Magnetization curves of an Ising model on the lattice of A15 chains, with J₁, J₂, J₃ and J₄

The infinite lattice of A15 chains has sites (0,2,−1), (2,−1,0), (2,1,0), (0,2,1), (−1,0,2), (1,0,2), repeated with periods (4,0,0), (0,4,0) and (0,0,4), with metric R² = x² + y² + z². Each site has a spin σ = ±1, and H = Σ J σᵢσⱼ, counting each pair once, with couplings labelled by symmetry class.

class | R² | example | pairs per site
1 | 4 | (2,−1,0) to (2,1,0) | 1
2 | 6 | (2,1,0) to (0,2,1) | 4
3 | 14 | (−2,1,0) to (1,0,2) | 8
4 | 16 | (−2,1,0) to (2,1,0), no site at its midpoint | 2

Bound the least energy per site E₀ at each magnetization M from 0 to 1, for (J₁, J₂, J₃, J₄) = (8, 2, 3, 5), (8, 3, 2, −1) and (5, 3, 4, 3).

With spatial averages M = ⟨σ⟩ and C = ⟨σᵢσⱼ⟩, the energy per site is E = J₁C₁ + 4J₂C₂ + 8J₃C₃ + 2J₄C₄. An inequality that holds in every state of a small cluster can be averaged over all the cluster's symmetry images. That makes it a linear constraint on these moments in any configuration, periodic or not. Below, a, b, c, … are the values on a cluster's sites, in order, and brackets give the classes of their pairs. Coexisting domains of two structures attain the chord between their points (M, E). Kanamori's method proves a chord to be E₀ by writing E minus the chord as a sum of nonnegative terms.

For (8, 2, 3, 5), E = 8C₁ + 8C₂ + 24C₃ + 10C₄. A search of periodic cells suggests these structures, with moments (M, C₁, C₂, C₃, C₄):
I: σ = −1 only at (−1,0,−2), (3,0,−2), (0,−2,−1), (2,−1,0), (−2,1,0), (2,3,0), (0,2,1), (1,0,2), (5,0,2), (0,−2,3), (2,1,4), (0,2,5), with periods (4,4,4), (4,−4,4), (−4,4,4) (24-site cell); (0, −1, 0, 0, −1); E = −18
II: σ = −1 only at (0,−2,−1), (−2,−1,0), (2,1,0), (−2,3,0), (2,5,0), (0,2,1), (0,−2,3), (0,2,5), with periods (4,4,4), (4,−4,4), (−4,4,4) (24-site cell); (1/3, −1/3, 0, 0, −1/3); E = −6
III: σ = −1 only at (3,0,−2), (2,1,0), (−2,3,0), (0,2,1), (1,0,2), (0,−2,3), with periods (4,4,4), (4,−4,4), (−4,4,4) (24-site cell); (1/2, 0, 1/2, 0, 0); E = 4
IV: σ = −1 only where 2x + y + z ≡ 0 mod 8 (12-site cell); (2/3, 1/3, 1/3, 1/3, 1/3); E = 50/3
V: σ = +1 everywhere; (1, 1, 1, 1, 1); E = 50

On the pair a (−2,1,0), b (2,1,0) [in class 4], L₁ = ⟨(1−a)(1−b)⟩ = 1 − 2M + C₄ ≥ 0.
On the tetrahedron a (−2,1,0), b (2,1,0), c (0,−2,1), d (0,2,1) [ad, bd in class 2; ac, bc in 3; ab, cd in 4], ⟨(a+b+c+d−1)²⟩ = 5 − 8M + 4C₂ + 4C₃ + 4C₄ ≥ 1, as the sum is odd, so L₂ = 1 − 2M + C₂ + C₃ + C₄ ≥ 0.
On the tetrahedron a (2,−1,0), b (2,1,0), c (−1,0,2), d (1,0,2) [ab, cd in 1; ad, bd in 2; ac, bc in 3], ⟨(a+b+c+d−1)²⟩ = 5 − 8M + 4C₁ + 4C₂ + 4C₃ ≥ 1, so L₃ = 1 − 2M + C₁ + C₂ + C₃ ≥ 0.
On the tetrahedron a (1,0,−2), b (−2,−1,0), c (−2,1,0), d (1,0,2) [bc in 1; ab, ac, bd, cd in 3; ad in 4], ⟨(a+b+c+d−1)²⟩ = 5 − 8M + 2C₁ + 8C₃ + 2C₄ ≥ 1, so L₄ = 2 − 4M + C₁ + 4C₃ + C₄ ≥ 0.
Chord I–II is exact, as E − (36M − 18) = 2L₁ + 4L₂ + 4L₃ + 4L₄ ≥ 0.
On (2,−1,0), (2,1,0) [in class 1], L₅ = ⟨(1−a)(1−b)⟩ = 1 − 2M + C₁ ≥ 0.
On a (1,0,−2), b (0,2,−1), c (−2,−1,0), d (−2,1,0), e (0,2,1), f (1,0,2) [be, cd in 1; ab, bd, de, ef in 2; ac, ad, ae, bc, bf, ce, cf, df in 3; af in 4], ⟨(a+b+c+d+e+f−3)²⟩ = 15 − 36M + 4C₁ + 8C₂ + 16C₃ + 2C₄ ≥ 1, so L₆ = 7 − 18M + 2C₁ + 4C₂ + 8C₃ + C₄ ≥ 0.
Chord II–III is exact, as E − (60M − 26) = 6L₁ + 2L₄ + 2L₅ + 2L₆ ≥ 0.
On (−2,1,0), (1,0,2) [in class 3], L₇ = ⟨(1−a)(1−b)⟩ = 1 − 2M + C₃ ≥ 0.
Chord III–IV is exact, as E − (76M − 34) = 8L₁ + 4L₅ + 2L₆ + 8L₇ ≥ 0.
On (2,1,0), (0,2,1) [in class 2], L₈ = ⟨(1−a)(1−b)⟩ = 1 − 2M + C₂ ≥ 0.
Chord IV–V is exact, as E − (100M − 50) = 10L₁ + 8L₅ + 24L₇ + 8L₈ ≥ 0.

So in a field, with energy E − hM, M = 0 for 0 < h < 36, M = 1/3 for 36 < h < 60, M = 1/2 for 60 < h < 76, M = 2/3 for 76 < h < 100 and M = 1 for h > 100. A linear program at fixed M also bounds E₀, starting from the range that the one-site moment leaves each term alone (Fréchet's inequalities). The table gives its bound at the M of I, II, III and IV as larger clusters are admitted, and the worst gap there, relative to the 18 by which I beats a random arrangement with the same M, which has E = 0.

M | 0 | 1/3 | 1/2 | 2/3 | gap
each term alone (Fréchet) | −50 | −50/3 | 0 | 50/3 | 178%
plus L on ≤ 4 sites | −18 | −6 | 0 | 50/3 | 22%
plus L on ≤ 6 sites | −18 | −6 | 4 | 50/3 | 0

For (8, 3, 2, −1), E = 8C₁ + 12C₂ + 16C₃ − 2C₄. The candidates are:
VI: σ = −1 only where x − y + z ≡ 1 mod 4 (6-site cell); (0, −1, 0, 0, 1); E = −10
VII: σ = −1 only where x + y ≡ 1 mod 4 (6-site cell); (1/3, −1/3, 0, 0, 1); E = −14/3
VIII: σ = −1 only where z ≡ 1 mod 4 (6-site cell); (2/3, 1/3, 1/3, 1/3, 1); E = 10
V: M = 1, E = 34

On (−2,1,0), (2,1,0), (1,0,2) [bc in 2; ac in 3; ab in 4], (a−b+c)² ≥ 1 gives L₉ = 1 − C₂ + C₃ − C₄ ≥ 0.
On a (0,2,−1), b (2,−1,0), c (2,1,0), d (0,2,1), e (−1,0,2), f (1,0,2) [ad, bc, ef in 1; ac, bf, cd, cf, de, df in 2; ab, ae, af, bd, be, ce in 3], ⟨(a+b+c+d+e+f−1)²⟩ = 7 − 12M + 6C₁ + 12C₂ + 12C₃ ≥ 1, so L₁₀ = 1 − 2M + C₁ + 2C₂ + 2C₃ ≥ 0.
Chord VI–VII is exact, as E − (16M − 10) = L₅ + 2L₉ + 7L₁₀ ≥ 0.
On the sites of L₁₀, ⟨(a+b+c+d+e+f−3)²⟩ = 15 − 36M + 6C₁ + 12C₂ + 12C₃ ≥ 1, so L₁₁ = 7 − 18M + 3C₁ + 6C₂ + 6C₃ ≥ 0.
Chord VII–VIII is exact, as E − (44M − 58/3) = L₅ + 2L₉ + (7/3)L₁₁ ≥ 0.
Chord VIII–V is exact, as E − (72M − 38) = 8L₅ + 16L₇ + 12L₈ + 2(1 − C₄) ≥ 0.
So M = 0 for 0 < h < 16, M = 1/3 for 16 < h < 44, M = 2/3 for 44 < h < 72 and M = 1 for h > 72. At M = 0 the linear program's bound, with Fréchet's inequalities always kept, drops from −10 to −12 without L₉ and −18 without L₁₀. No other single L matters there.

For (5, 3, 4, 3), E = 5C₁ + 12C₂ + 32C₃ + 6C₄. The candidates are:
IX: σ = −1 only at (3,0,−2), (0,2,−1), (0,−2,1), (0,2,1), (1,0,2), (0,2,3), with periods (4,0,0), (0,4,4), (0,4,−4) (12-site cell); (0, 1/3, −1/3, −1/3, 1/3); E = −11
X: σ = −1 only at (−1,0,−2), (3,0,−2), (−2,1,0), (2,3,0), (0,2,1), (−1,0,2), (1,0,2), (5,0,2), (1,4,2), (0,−2,3), with periods (4,4,4), (4,−4,4), (−4,4,4) (24-site cell); (1/6, 0, 1/6, −1/3, 0); E = −26/3
XI: σ = −1 only where x ≡ 1 mod 2 (6-site cell); (1/3, 1, −1/3, −1/3, 1); E = −11/3
III: M = 1/2, E = 6
IV: M = 2/3, E = 55/3
V: M = 1, E = 55

On a (1,0,−2), b (−2,−1,0), c (−2,1,0), d (0,−2,1), e (0,2,1), f (1,0,2) [bc in 1; bd, ce, df, ef in 2; ab, ac, ad, ae, be, bf, cd, cf in 3; af, de in 4], ⟨(a+b+c+d+e+f−1)²⟩ = 7 − 12M + 2C₁ + 8C₂ + 16C₃ + 4C₄ ≥ 1, so L₁₂ = 3 − 6M + C₁ + 4C₂ + 8C₃ + 2C₄ ≥ 0.
On a (−1,0,−2), b (1,0,−2), c (0,−2,−1), d (−2,−1,0), e (−2,1,0), f (2,1,0), g (0,−2,1), k (0,2,1), l (1,0,2), add these lines, whose means follow the arrows:
  −2(a + c + d + f + k + l) − 4(b + e + g) → −24M
  4(ab + cg + de) → 12C₁
  3(ae + bc + bf + dg + ek + gl) + ac + ad + cd + fk + fl + kl → 24C₂
  8(be + bg + eg) + 5(ag + bd + bk + ce + el + fg) + 3(af + ak + cf + cl + dk + dl) → 72C₃
  4(bl + ef + gk) → 12C₄
Over 2⁹ states the least sum is −24, so L₁₃ = 2 − 2M + C₁ + 2C₂ + 6C₃ + C₄ ≥ 0.
Chord IX–X is exact, as E − (14M − 11) = L₁₂ + 4L₁₃ ≥ 0.
On the sites of L₆, ⟨(a+b+c+d+e+f−1)²⟩ = 7 − 12M + 4C₁ + 8C₂ + 16C₃ + 2C₄ ≥ 1, so L₁₄ = 3 − 6M + 2C₁ + 4C₂ + 8C₃ + C₄ ≥ 0.
On a cluster of 9 sites, optimized weights (not listed), checked on all 2⁹ states, give L₁₅ = 12 − 27M + 4C₁ + 9C₂ + 27C₃ + 5C₄ ≥ 0.
Chord X–XI is exact, as E − (30M − 41/3) = (5/9)L₁₂ + (4/9)L₁₄ + (8/9)L₁₅ ≥ 0.
On a (0,−2,−1), b (−2,1,0), c (2,1,0), d (−1,0,2), e (1,0,2) [de in 1; bd, ce in 2; ab, ac, ad, ae, be, cd in 3; bc in 4], ⟨(a+b+c+d+e−2)²⟩ = 9 − 20M + 2C₁ + 4C₂ + 12C₃ + 2C₄ ≥ 1, so L₁₆ = 4 − 10M + C₁ + 2C₂ + 6C₃ + C₄ ≥ 0.
On the sites of L₁₂, ⟨(a+b+c+d+e+f−3)²⟩ = 15 − 36M + 2C₁ + 8C₂ + 16C₃ + 4C₄ ≥ 1, so L₁₇ = 7 − 18M + C₁ + 4C₂ + 8C₃ + 2C₄ ≥ 0.
Chord XI–III is exact, as E − (58M − 23) = 4L₁₆ + L₁₇ ≥ 0.
Chord III–IV is exact, as E − (74M − 31) = 2L₁ + 2L₆ + 8L₇ + L₁₇ ≥ 0.
Chord IV–V is exact, as E − (110M − 55) = 6L₁ + 5L₅ + 32L₇ + 12L₈ ≥ 0.
So M = 0 for 0 < h < 14, M = 1/6 for 14 < h < 30, M = 1/3 for 30 < h < 58, M = 1/2 for 58 < h < 74, M = 2/3 for 74 < h < 110 and M = 1 for h > 110. At M = 0 the linear program's bound drops from −11 to −12 without L₁₂ and −93/7 without L₁₃. No other single L matters there.

The searches whose results were kept took 0.8 s.